Searching for the best lower bound from a fixed number of operators: two C–H σ bonds of the cation CC[NH3+] with its C2–H7 and C2–H8 bonds stretched to 2.15 Å

The cation C₂H₈N⁺ (SMILES CC[NH3+], with its heavy atoms numbered from the left), with its C2–H7 and C2–H8 bonds stretched from 1.09 to 2.15 Å. We keep 4 electrons in 4 localized RHF/def2-SVP orbitals, and freeze the other 22. Filled in the mean field: 1 = σ(C2–H7), 2 = σ(C2–H8). Empty: 3 = σ*(C2–H7), 4 = σ*(C2–H8).

Let a_p and b_p remove an up and a down electron from orbital p, and E_pq = a_p†a_q + b_p†b_q. Then H = Σ h_pq E_pq + ½ Σ (pq|rs) (E_pq E_rs − δ_qr E_ps) is defined by these rounded integrals, with h_pq = h_qp and (pq|rs) = (qp|rs) = (rs|pq). Any others are set to zero. That can drop small repulsion integrals. With that and the rounding, this H is only a model of the active space. Energies are in millihartree.
h11 = −1639, h22 = −1639, h33 = −1412, h44 = −1412, h12 = −121, h13 = −185, h14 = −21, h23 = −21, h24 = −185, h34 = 3
(11|11) = 464, (11|22) = 292, (11|33) = 459, (11|44) = 290, (22|22) = 464, (22|33) = 290, (22|44) = 459, (33|33) = 491, (33|44) = 291, (44|44) = 491
(12|12) = 20, (13|13) = 163, (14|14) = 19, (23|23) = 19, (24|24) = 163, (34|34) = 20
(11|12) = 27, (11|13) = 22, (11|14) = −17, (11|23) = 35, (11|24) = 87, (11|34) = −6, (22|12) = 27, (22|13) = 87, (22|14) = 35, (22|23) = −17, (22|24) = 22, (22|34) = −6, (33|12) = 17, (33|13) = −7, (33|14) = −22, (33|23) = 32, (33|24) = 92, (33|34) = −9, (44|12) = 17, (44|13) = 92, (44|14) = 32, (44|23) = −22, (44|24) = −7, (44|34) = −9
(12|13) = 31, (12|14) = 10, (12|23) = 10, (12|24) = 31, (12|34) = 3, (13|14) = 11, (13|23) = −10, (13|24) = 47, (13|34) = −28, (14|23) = 2, (14|24) = −10, (14|34) = 11, (23|24) = 11, (23|34) = 11, (24|34) = −28

E₀ is the lowest energy of this finite-basis H for N↑ = 2 up and N↓ = 2 down electrons. Write u_p = a_p†a_p and d_p = b_p†b_p for the occupations. ⟨H⟩ is linear in the moments, the expectation values of normal-ordered products, which make up the reduced density matrices (RDMs). As H is real, we can take the state to be real, so that a product and its adjoint have the same moment. We also average every state over exchanging up and down, so that ⟨d1⟩ = ⟨u1⟩ and so on. Minimizing ⟨H⟩ over all values of the moments that meet a chosen set of necessary conditions is a semidefinite program, and gives a lower bound (the variational 2-RDM method, or bootstrap).

The N-representability conditions that we impose are:
- Sum rules: ⟨(N↑ − 2)X⟩ = ⟨(N↓ − 2)X⟩ = 0, where X is 1, a_p†a_q or b_p†b_q.
- Box bounds: a product of occupations has a moment between 0 and 1, and any other moment is within ±0.5.
- ⟨A†A⟩ ≥ 0 for each single operator A that is a product of one or two creators or annihilators.
- The square O†O has ⟨O†O⟩ ≥ 0 for every real combination O of the operators in a chosen basis, so that their moment matrix ⟨A†B⟩ is positive semidefinite. It has a block for each way of changing N↑ and N↓, up to exchanging them: a†a (with b†b and 1), a†b, aa, ba, a†a†, a†b†, a and a†. Complete blocks give the P (pair), Q (hole pair) and G (particle–hole) conditions.

This H is small enough to diagonalize, so we do that first. To make a trial state, we take the main kets of the exact lowest state, and optimize and round their amplitudes. This trial state, which we don't normalize, gives an upper bound. In its kets, pq creates the singlet pair a_p†b_q† + a_q†b_p†, and pp creates a_p†b_p†.
ψ = 200|11 22⟩ − 65|11 44⟩ − 65|22 33⟩ + 20|33 44⟩ − 9|11 23⟩ − 9|14 22⟩ − 7|12 33⟩ − 7|12 44⟩ − 6|11 34⟩ + 6|14 33⟩ − 6|22 34⟩ + 6|23 44⟩ + 5|12 34⟩ − 3|11 24⟩ − 3|13 22⟩ − 3|13 24⟩
Its energy is U ≈ −4613.150, and its correlation energy, counted from its first ket, is 113. The orbitals hold 1.80, 1.80, 0.20 and 0.20 electrons. By the gap we mean U minus the lower bound, and by a gain or loss a rise or fall of the lower bound. We also solve with complete blocks beforehand, and use that bound and E₀ to judge our progress and decide when to stop.

We start with the operators that come nearest to annihilating ψ, those whose ⟨A†A⟩ in ψ is under 0.5 times its average over all states with this number and spin:
Block a†a: all but the constant, u1, u2, a3†a1, a3†a2, a4†a1, a4†a2, d1, d2, b3†b1, b3†b2, b4†b1 and b4†b2
Block a†b: all but a3†b1, a3†b2, a4†b1 and a4†b2
Block aa: a3a1, a4a2, a4a3
Block ba: all but b1a1, b2a1, b1a2 and b2a2
Block a†a†: a1†a2†, a1†a3†, a2†a4†
Block a†b†: all but a3†b3†, a3†b4†, a4†b3† and a4†b4†
Block a: a3, a4
Block a†: a1†, a2†
The bound is then −5204.

We may add 8 operators, and want the smallest gap. We first choose them greedily. At each step we look for single operators or small groups that would rule out the current minimizer, and shortlist them, mainly by cheap estimates that use ψ. We try each candidate by solving again, and keep the one that raises the bound most per operator. Those that we show or work through are picked afterwards: the winner, and a sample that favours large gains and violations. Choices are made before rounding, and ties or very near ties are broken arbitrarily. Gains, losses and computed bounds follow from the rounded gaps, so a very small gain or loss shows as zero. Moments, matrix entries, weights and other diagnostics are each rounded from unrounded values, so they can disagree in the last digits, or show as zero when small. Numbers are computed in floating point unless they are called proved. Proved bounds are rounded outwards, and the windows between them come from the printed numbers, as do percentages. By the minimizer we mean the optimal moments, taken near their analytic centre if they aren't unique.

The dual solution is a certificate: it writes ⟨H⟩ as the bound plus nonnegative terms, such as weighted squares. A term's slack is its value in ψ, so the slacks add up to the gap and show where the bound, or ψ, falls short. In a tight certificate, an operator's square can therefore have a large weight only if the operator nearly annihilates ψ. A certificate's split into squares isn't unique, so squares that we quote in different places can come from different splits. In tables, O combines the new operators, and perhaps some already in the basis, so that its square has a negative average at the minimizer.

Step 1. The gap is 591. We try 42 candidates, and show 9.
The off-diagonal moments that lower the minimizer's energy most, relative to ψ, are ⟨d1a2†a4⟩ = −0.5 (−0.01 in ψ; coefficient 348 in ⟨H⟩, counting every term with this moment), ⟨d2a1†a3⟩ = −0.5 (−0.01 in ψ; coefficient 348 in ⟨H⟩), ⟨u1a2†a4⟩ = −0.46 (−0.01 in ψ; coefficient 308 in ⟨H⟩) and ⟨u2a1†a3⟩ = −0.46 (−0.01 in ψ; coefficient 308 in ⟨H⟩).
add | O | ⟨O†O⟩ | in ψ | gain
u1 | u1 + 0.8 b2†b3 + 0.7 b1†b3 + 0.7 b2†b4 | −1.5 | 0.93 | 25
a3†a1 | a3†a1 + 0.9 b1†b4 − 0.9 b2†b3 | −1.2 | 0.83 | 260
a3†a2 | a3†a2 − 0.7 a1†a4 + 0.7 b1†b4 | −1.3 | 0.77 | 128
b4†b2 | b4†b2 − 0.9 a1†a4 + 0.9 a2†a3 | −1.2 | 0.83 | 260
a4†b1 | a4†b1 − 0.7 a1†b4 − 0.7 a2†b3 | −1.4 | 0.77 | 146
b2a2 | b2a2 + 0.7 b3a3 + 0.7 b4a4 | −1.3 | 0.58 | 151
a3†b3† | a3†b3† − 0.7 a1†b3† − 0.7 a3†b1† | −1.4 | 0.87 | 149
a4†b4† | a4†b4† − 0.7 a2†b4† − 0.7 a4†b2† | −1.4 | 0.87 | 149
a1 | a1 + 0.7 a3 + 0.6 a4 | −0.18 | 0.94 | 1
We keep a3†a1, which moves an electron from σ(C2–H7) to σ*(C2–H7). The new certificate has a3†a1 in the square of a3†a1 + 0.83 b1†b3 + 0.48 b2†b4 + 0.46 a2†a4 + …, with weight 195, and its cross terms with a3†a1 supply all of the coefficient 180 of ⟨a1†a2†a4a3⟩ in ⟨H⟩.

Step 2. The gap is 331. We try 37 candidates, and show 12.
Slack in each block or other part of the certificate, leaving out any that rounds to zero: box bounds 153, a†a 107, a†b 13, aa 1, ba 25, a†a† 1, a†b† 31.
(a) The minimizer has ⟨a1†b1†b4a4⟩ = −0.5 (0.00 in ψ; coefficient 38 in ⟨H⟩), ⟨u4⟩ = 0.42 (0.10 in ψ), ⟨u1d1⟩ = 0.19 (0.89 in ψ), ⟨u1⟩ = 0.58, ⟨u2⟩ = 0.58, ⟨u2d2⟩ = 0.20, ⟨u4d4⟩ = 0.03, ⟨a1†b1†b2a2⟩ = −0.03 and ⟨a2†b2†b4a4⟩ = −0.5. For O = a4†b4† + 0.8 a1†b1† + 0.8 a2†b2†,
⟨O†O⟩ = [1 − 2⟨u4⟩ + ⟨u4d4⟩] + 0.64[1 − 2⟨u1⟩ + ⟨u1d1⟩] + 0.64[1 − 2⟨u2⟩ + ⟨u2d2⟩] + 1.6⟨a1†b1†b4a4⟩ + 1.6⟨a2†b2†b4a4⟩ + 1.28⟨a1†b1†b2a2⟩ = 0.19 + 0.02 + 0.03 − 0.80 − 0.80 − 0.04 = −1.40, against 0.55 in ψ.
Adding a4†b4† would constrain ⟨a2†b2†b4a4⟩, ⟨a1†b2†b4a4⟩ and ⟨a1†b1†b4a4⟩, whose box-bound terms have slack 70 + 19 + 19 = 108. It gains 134.
(b) The minimizer has ⟨a2†b2†b4a3⟩ = −0.5 (−0.02 in ψ; coefficient 44 in ⟨H⟩), ⟨u2u3⟩ = 0.34 (0.09 in ψ), ⟨u3⟩ = 0.42 and ⟨u2u4⟩ = 0.00. For O = a2†a3 + 0.6 b4†b2,
⟨O†O⟩ = [⟨u3⟩ − ⟨u2u3⟩] + 0.36[⟨u2⟩ − ⟨u2u4⟩] + 1.2⟨a2†b2†b4a3⟩ = 0.08 + 0.21 − 0.60 = −0.31, against 0.31 in ψ.
Adding b4†b2 would constrain ⟨a2†b2†b4a4⟩, ⟨a2†b2†b4a3⟩ and ⟨a1†b2†b4a4⟩, whose box-bound terms have slack 70 + 21 + 19 = 110. It gains 83.
(c) The minimizer has ⟨a2†b2†b3a3⟩ = −0.5 (0.00 in ψ; coefficient 38 in ⟨H⟩), ⟨a1†b2†b3a4⟩ = −0.5 (−0.02 in ψ; coefficient 8 in ⟨H⟩), ⟨u1u4⟩ = 0.33 and ⟨a1†a3†a4a2⟩ = 0.00. For O = b3†b2 + 0.8 a1†a4 + 0.8 a2†a3,
⟨O†O⟩ = [⟨u2⟩ − ⟨u2u3⟩] + 0.64[⟨u4⟩ − ⟨u1u4⟩] + 0.64[⟨u3⟩ − ⟨u2u3⟩] + 1.6⟨a1†b2†b3a4⟩ + 1.6⟨a2†b2†b3a3⟩ − 1.28⟨a1†a3†a4a2⟩ = 0.24 + 0.06 + 0.05 − 0.80 − 0.80 + 0.00 = −1.25, against 0.79 in ψ.
Adding b3†b2 would constrain ⟨a2†b2†b4a3⟩, ⟨a2†b2†b3a3⟩ and ⟨a1†b2†b3a4⟩, whose box-bound terms have slack 21 + 19 + 4 = 44. It gains 46.
Gains from other candidates: u1, d1 and b4†b2 → 113; a4†a2 → 83; b4†b1 → 42; a3†b2 → 44; a2a1 and a4a1 → 7; b2a2 → 134; a3†a4† → 1; a3†b3† → 66; a4†b3† → 30.
We keep b2a2, which takes a pair from σ(C2–H8). To see why b4a4 and b2a2 go together, note that b4a4|11 44⟩ = b2a2|11 22⟩. These kets have amplitudes −65 and 200 in ψ, so they cancel in b4a4 + 0.33 b2a2. Its square averages to 0.0040 in ψ, against 0.10 for b4a4 alone. The new certificate has b2a2 in the square of b4a4 + 0.64 b2a2 + 0.12 b3a3 + 0.08 b4a1 + …, with weight 254, and its cross terms with b2a2 supply all of the coefficient 326 of ⟨a2†b2†b4a4⟩ in ⟨H⟩.

Steps 3 to 8, showing only what we keep:
step | gap | add | O | ⟨O†O⟩ | in ψ | gain
3 | 196.5 | a4†b4† | a1†b1† + 0.8 a4†b4† − 0.7 a1†b2† | −0.82 | 0.65 | 72.4
4 | 124.1 | a3†b3† | a1†b1† + 0.6 a3†b3† | −0.25 | 0.073 | 27.7
5 | 96.4 | b4†b2 | b1†b3 + 0.8 a2†a4 + 0.8 b4†b2 + 0.7 a1†a3 + 0.5 a3†a1 | −0.50 | 0.33 | 30.0
6 | 66.4 | b3†b1 | a1†a3 + 0.9 a2†a4 + 0.6 b3†b1 + 0.5 b4†b2 | −0.13 | 0.093 | 18.1
7 | 48.3 | b1a1 | b3a3 + 0.4 b1a1 | −0.090 | 0.0094 | 18.8
8 | 29.50 | b2a1 | b3a4 + 0.5 b2a1 | −0.24 | 0.19 | 7.51

With 8 operators added, the bound is −4635.14 and the gap is 21.99.

Later choices can make earlier ones redundant, so we next try swaps. We take out each of the added operators in turn, try up to 20 likely others in its place, and list the best of them. For up to seven rounds we make the best swap, unless it gains very little. After the first round, a table may show only the best swap and a random sample of the others.

Swap 1. The gap is 21.99.
Terms with most slack, taking at most one from each block: the square of a2†a4 + 0.56 b1†b3 + 0.53 a1†a3 + 0.44 b2†b4 + … with weight 105 has 9; the square of b1a3 + 0.86 b4a2 − 0.62 b4a3 − 0.52 b3a4 + … with weight 60 has 2.3.
take out | gap without it | put in | gap then
a3†a1 | 41.0 | a4†a2 | 21.99
b3†b1 | 40.4 | a4†a2 | 21.99
b4†b2 | 48.1 | a4†a2 | 21.99
b1a1 | 40.8 | a4†a2 | 37.2
b2a1 | 29.50 | b1a2 | 21.99
b2a2 | 43.9 | a4†a2 | 37.2
a3†b3† | 45.3 | u2 | 36.6
a4†b4† | 43.2 | d1 | 37.4
These swaps would gain very little, if anything, so we stop.

A greedy search favours the blocks that it has already opened. So for each block that lacks more than 4 operators at the start, we also try filling it first, and using the others only once it stops gaining. In both stages we undo any last steps that gain little per operator. These are the operators picked, with the gap after each:
Block a†a first: a3†a1 → 331; b4†b2 → 247.9; u1 → 218.7; d2 → 102.7; a3†a2 → 80.4; a4†a2 → 58.8; a4†a1 → 36.7; b3†b1 → 25.76.
We also try a beam search, with a tighter shortlist. It extends each basis by only its most promising candidates, and keeps the best four such bases of each size, counting those with equal gaps as one. It picks these, with the gap after each: a3†a1 → 331; b2a2 → 196.5; a4†b4† → 124.1; b1a1 → 96.8; a4†a2 → 66.6; a3†b3† → 47.3; b3†b1 → 29.50; b2a1 → 21.99.

We can also work downwards, by completing blocks and then repeatedly dropping the new operators that the certificate needs least, until few enough are left:
blocks completed | new operators | gap with them all | left after pruning | gap
a†a | 13 | 21.38 | 1, u2, a4†a1, a4†a2, d2, b3†b1, b3†b2, b4†b2 | 34.0
all | 35 | 2.916 | 1, u2, a4†a2, b3†b1, b4†b2, b1a1, b2a2, a3†b3† | 22.90

The greedy choice is still the best that we kept, with a gap of 21.99.

Completing every block, which gives all of P, Q and G, would leave a gap of 2.916. Adding the T1 and T2 conditions as well, ⟨O†O + OO†⟩ ≥ 0 for every cubic O, would leave 0.389.

The sum-of-squares certificate for the conditions that we chose, rounded to rational numbers and verified in exact arithmetic, proves E₀ ≥ −4635.14. These are some of its main squares:
weight | operator | slack
208 | b3a3 − 0.5 b3a1 + 0.28 b1a1 + 0.21 b4a2 + … | 0.9
194 | b4a4 − 0.52 b2a4 + 0.3 b2a2 + 0.3 b1a3 + … | 0.8
182 | a1†b1† + 0.31 a3†b3† − 0.21 a1†b3† − 0.21 a3†b1† + … | 0.7
166 | a2†b2† + 0.34 a4†b4† − 0.23 a2†b4† − 0.23 a4†b2† + … | 0.7
107 | a2†a4 + 0.6 b1†b3 + 0.56 a1†a3 + 0.44 b4†b2 + … | 9.1
75 | a4†b2† + 0.74 a2†b4† + 0.48 a3†b1† + 0.4 a2†b1† + … | 0.9
Note that b3a3|22 33⟩ = b1a1|11 22⟩. These kets have amplitudes −65 and 200 in ψ, so they cancel in b3a3 + 0.33 b1a1. Its square averages to 0.0040 in ψ, against 0.10 for b3a3 alone.
Note that a1†b1†|22 33⟩ = a3†b3†|11 22⟩. These kets have amplitudes −65 and 200 in ψ, so they cancel in a1†b1† + 0.33 a3†b3†. Its square averages to 0.0036 in ψ, against 0.10 for a1†b1† alone.
Note that a2†b2†|11 44⟩ = a4†b4†|11 22⟩. These kets have amplitudes −65 and 200 in ψ, so they cancel in a2†b2† + 0.33 a4†b4†. Its square averages to 0.0036 in ψ, against 0.10 for a2†b2† alone.

With the trial state, we have proved −4635.14 ≤ E₀ ≤ −4613.15, a window of 21.99, or 19% of ψ's correlation energy. Our earlier diagonalization gave E₀ ≈ −4613.49, so the lower bound is off by 21.65 and the upper by 0.34.